Onsager's bound for 34 ions in a round harmonic trap

34 classical point ions move in three dimensions: 4 of kind A (charge q = 1, stiffness s = 1) and 30 of kind B (charge q = 1, stiffness s = 6). A pair at distance r has the energy qq′/r, and the trap gives each particle qsρ²/2, where ρ is its distance from the centre. Enclose the lowest energy E₀.

Bounds are rounded outwards (lower ones down, upper ones up). Percentage gaps come from the printed bounds.

Onsager's idea is to smear each charge over a ball of radius a. By Newton's theorem that can only lower the repulsions, and it adds the self-energy 3q²/(5a). The result is a charged fluid, whose energy is convex in its density, so it can't lie below the fluid's equilibrium.

The fluid. A layer that encloses the charge y balances at ρ³ = y/s, and adds (3/2)(sy²)^(1/3) per unit charge, whose integral is 0.9(sy⁵)^(1/3). Stiffer kinds lie inside, with empty gaps between them.
kind | y | ρ | energy
B | 0 to 30 | 0 to 1.71 | 473.691
A | 30 to 34 | 3.107 to 3.24 | 60.467
The total is 534.158.

Smearing also raises a particle's trap energy by (3/10)qsa². The two costs are least at a³ = q/s, when the ball has the fluid's density, and then total 0.9q²/a. The table uses the unrounded a.
kind | a | cost each | cost in all
A | 1 | 0.9 | 3.600
B | 0.5503 | 1.63541 | 49.062
Subtracting 52.662 gives E₀ ≥ 481.49.

The best of 300 numerical descents gives 481.49 ≤ E₀ ≤ 484.78. Its particles lie at these ρ:
kind | fluid | crystal | 2a | median distance to the nearest particle of any kind
A | 3.11–3.24 | 4 at 3.13 | 2.00 | 1.92
B | 0.00–1.71 | 4 at 0.55–0.57, 26 at 1.26–1.39 | 1.10 | 0.88

Overlapping balls account for 4.4% of the gap (uncertified, from unrounded values): 91 BB pairs within 1.10, the closest at 0.86. The rest is the smeared crystal's energy above the fluid's. Relative to the correlation energy, 49.38, by which the crystal undercuts the 534.158 of the fluid, the gap is 6.7%. Other shapes, each at its best size, do no better:
smearing | lower bound | gap
hollow spheres | 478.86 | 12%
Gaussian clouds | 479.70 | 10%
balls of one radius, 0.57 | 480.43 | 8.8%

By the virial theorem the trap holds a third of E₀, so in any ground state its energy is between 160.49 and 161.60.